Handy–Bessis bounds for the potential 2/r − 5r² + 2r⁴ (five dimensions, ℓ = 0)

A particle in five dimensions has H = ½p² + V(r), with V = 2/r − 5r² + 2r⁴ and ħ = m = 1. Its angular momentum is ℓ = 0. Bound the lowest level of this sector, E₀.

Bounds, including derived ones, are rounded outwards (lower ones down, upper ones up). Widths and widening factors come from the printed numbers.

The reduced radial function u obeys −0.5u″ + Uu = Eu, with U = r⁻² + 2r⁻¹ − 5r² + 2r⁴, and vanishes at the origin like r². The lowest state has no node, so μₜ = ∫rᵗ Gu dr, with G = r², are the moments of a positive measure. For a test function Gh, (H − E)Gh = GR with
  R = −0.5h″ − 2r⁻¹h′ + (2r⁴ − 5r² + 2r⁻¹ − E)h.
At E = E₀, ∫GRu dr = 0. Taking h = rᵗ gives
  2μₜ₊₄ − 5μₜ₊₂ − Eμₜ + 2μₜ₋₁ − 0.5t(t + 3)μₜ₋₂ = 0
With μ₀ = 1, in terms of E, μ₁, μ₋₁, μ₂ and μ₃,
  μ₄ = 0.5E − μ₋₁ + 2.5μ₂
  μ₅ = −1 + 0.5Eμ₁ + μ₋₁ + 2.5μ₃
  μ₆ = 2.5 + 1.25E − μ₁ − 2.5μ₋₁ + 6.25μ₂ + 0.5Eμ₂
  μ₇ = −2.5 + 4.5μ₁ + 1.25Eμ₁ + 2.5μ₋₁ − μ₂ + 6.25μ₃ + 0.5Eμ₃

Their Hankel matrix must be positive, also when weighted by r⁻¹. For instance,
  μ₂μ₄ − μ₃² = 0.5Eμ₂ + 2.5μ₂² − μ₂μ₋₁ − μ₃² ≥ 0
  μ₃μ₅ − μ₄² = −0.25E² − 2.5Eμ₂ − μ₃ + Eμ₋₁ + 0.5Eμ₁μ₃ − 6.25μ₂² + 5μ₂μ₋₁ + 2.5μ₃² + μ₃μ₋₁ − μ₋₁² ≥ 0
Where that fails, some h has R > 0, which the integral above forbids at E₀. At E = 0.7,
  h = r² − 4.3r + 4.7
  h′ = 2r − 4.3
  h″ = 2
  R = 2r⁶ − 8.6r⁵ + 4.4r⁴ + 21.5r³ − 24.2r² + 5.01r − 16.89 + 18r⁻¹
R is positive for r > 0, with minimum 0.078 at r ≈ 1.26. As h > 0 too, the local energy E + R/h exceeds E, and E₀ > 0.7 (Barta).
At E = 3.3,
  h = r⁴ − 7r³ + 17r² − 15.7r + 3.43
  h′ = 4r³ − 21r² + 34r − 15.7
  h″ = 12r² − 42r + 34
  R = 2r⁸ − 14r⁷ + 29r⁶ + 3.6r⁵ − 81.44r⁴ + 103.6r³ − 101.25r² + 148.81r − 127.719 + 38.26r⁻¹
R is positive for r > 0, with minimum 0.063 at r ≈ 1.65. Here h changes sign at r ≈ 0.310 and 1.92. Kept only where h < 0, so that hR < 0, the test function is a trial state of energy below E, so E₀ < 3.3.
The table has the best bounds found as more moments are used, each with an exactly checked h. Diagonalization guides the search for E. The interval's width is relative to the first excitation energy in this sector, E₁ − E₀ ≈ 6.05.

moments up to | matrix size | E₀ | width | seconds
r⁴ | 3 | ≥ −1.4 | — | 0.02
r⁶ | 4 | ≥ 0.8 | — | 0.02
r⁸ | 5 | [1.2, 3.0] | 0.30 | 0.05
r¹⁰ | 6 | [1.99, 2.8] | 0.13 | 0.05
r¹² | 7 | [2.04, 2.23] | 0.031 | 0.06
r¹⁴ | 8 | [2.158, 2.209] | 0.0084 | 0.07
r¹⁶ | 9 | [2.161, 2.1742] | 0.0022 | 0.09
r²⁰ | 11 | [2.1705, 2.17127] | 1.3×10⁻⁴ | 0.1
r²⁴ | 13 | [2.171076, 2.171116] | 6.6×10⁻⁶ | 0.2
r²⁸ | 15 | [2.1711067, 2.17110867] | 3.3×10⁻⁷ | 0.3

With moments up to r¹²: leaving out the matrix weighted by r⁻¹ widens the interval to [−1.9, 3.9], by a factor of 31. Any positive factor may multiply both the measure and the test function, which changes the recursion. With moments up to r¹², and factors scaled to the diagonalized state's size:

factor | E₀ | width
exp(−r) | [2.11, 2.32] | 0.035
exp(−2r) | [2.09, 2.29] | 0.033
exp(−5r) | [2.10, 2.46] | 0.060
exp(−0.3r²) | [2.137, 2.25] | 0.019
exp(−r²) | [2.140, 2.178] | 0.0063
exp(−2r²) | [2.142, 2.177] | 0.0058

With the factor exp(−2r²),
  R = −0.5h″ + (4r − 2r⁻¹)h′ + (2r⁴ − 13r² + 10 + 2r⁻¹ − E)h
  2μₜ₊₄ − 13μₜ₊₂ + [2(2t + 5) − E]μₜ + 2μₜ₋₁ − 0.5t(t + 3)μₜ₋₂ = 0
At E = 2,
  h = r⁴ − 2r³ + 2r² − 0.8r + 0.194
  h′ = 4r³ − 6r² + 4r − 0.8
  h″ = 12r² − 12r + 4
  R = 2r⁸ − 4r⁷ − 9r⁶ + 24.4r⁵ − 1.612r⁴ − 27.6r³ + 11.478r² + 12.4r − 10.048 + 1.988r⁻¹
R is positive for r > 0, with minimum 0.0042 at r ≈ 0.970. Also h > 0, so E₀ > 2.
At E = 2.3,
  h = r⁶ − 5.4r⁵ + 10.9r⁴ − 12r³ + 7.16r² − 2.446r + 0.293
  h′ = 6r⁵ − 27r⁴ + 43.6r³ − 36r² + 14.32r − 2.446
  h″ = 30r⁴ − 108r³ + 130.8r² − 72r + 14.32
  R = 2r¹⁰ − 10.8r⁹ + 8.8r⁸ + 46.2r⁷ − 95.68r⁶ + 3.528r⁵ + 128.036r⁴ − 74.802r³ − 67.997r² + 93.7018r − 38.4359 + 5.478r⁻¹
R is positive for r > 0, with minimum 0.0043 at r ≈ 0.812. Here h changes sign at r ≈ 0.215 and 2.67, so E₀ < 2.3.

moments up to | E₀ with this factor | width | seconds
r⁴ | ≥ −10.1 | — | 0.03
r⁶ | [−0.7, 8.0] | 1.4 | 0.04
r⁸ | [2.04, 3.5] | 0.24 | 0.05
r¹⁰ | [2.07, 2.28] | 0.035 | 0.05
r¹² | [2.142, 2.177] | 0.0058 | 0.07
r¹⁴ | [2.1701, 2.1755] | 8.9×10⁻⁴ | 0.08
r¹⁶ | [2.17081, 2.17156] | 1.2×10⁻⁴ | 0.1
r²⁰ | [2.1711057, 2.171123] | 2.9×10⁻⁶ | 0.2
r²⁴ | [2.17110808, 2.17110842] | 5.6×10⁻⁸ | 0.2

Let E* be the lowest level for ℓ = 1. With test functions r³ exp(−2r²) h,
  R = −0.5h″ + (4r − 3r⁻¹)h′ + (2r⁴ − 13r² + 14 + 2r⁻¹ − E)h
  2μₜ₊₄ − 13μₜ₊₂ + [2(2t + 7) − E]μₜ + 2μₜ₋₁ − 0.5t(t + 5)μₜ₋₂ = 0
  μ₄ = −7 + 0.5E − μ₋₁ + 6.5μ₂
  μ₅ = −1 − 9μ₁ + 0.5Eμ₁ + 1.5μ₋₁ + 6.5μ₃
  μ₆ = −42 + 3.25E − μ₁ − 6.5μ₋₁ + 31.25μ₂ + 0.5Eμ₂
At E = 3.6,
  h = r⁴ − 2r³ + 2.3r² − 1.06r + 0.33
  h′ = 4r³ − 6r² + 4.6r − 1.06
  h″ = 12r² − 12r + 4.6
  R = 2r⁸ − 4r⁷ − 8.4r⁶ + 23.88r⁵ − 2.84r⁴ − 29.02r³ + 16.03r² + 13.336r − 14.788 + 3.84r⁻¹
R is positive for r > 0, with minimum 0.031 at r ≈ 0.901. Also h > 0, so E* > 3.6.
At E = 3.82,
  h = r⁶ − 5.6r⁵ + 12.2r⁴ − 14.47r³ + 9.3r² − 3.323r + 0.406
  h′ = 6r⁵ − 28r⁴ + 48.8r³ − 43.41r² + 18.6r − 3.323
  h″ = 30r⁴ − 112r³ + 146.4r² − 86.82r + 18.6
  R = 2r¹⁰ − 11.2r⁹ + 11.4r⁸ + 43.86r⁷ − 105.82r⁶ + 14.456r⁵ + 155.108r⁴ − 113.3456r³ − 84.744r² + 145.11986r − 67.61292 + 10.781r⁻¹
R is positive for r > 0, with minimum 0.0022 at r ≈ 0.987. Here h changes sign at r ≈ 0.216 and 2.57, so E* < 3.82.
Moments up to r²⁴ put E* in [3.78478461, 3.78478480], and E* − E₀ in [1.61367619, 1.61367672].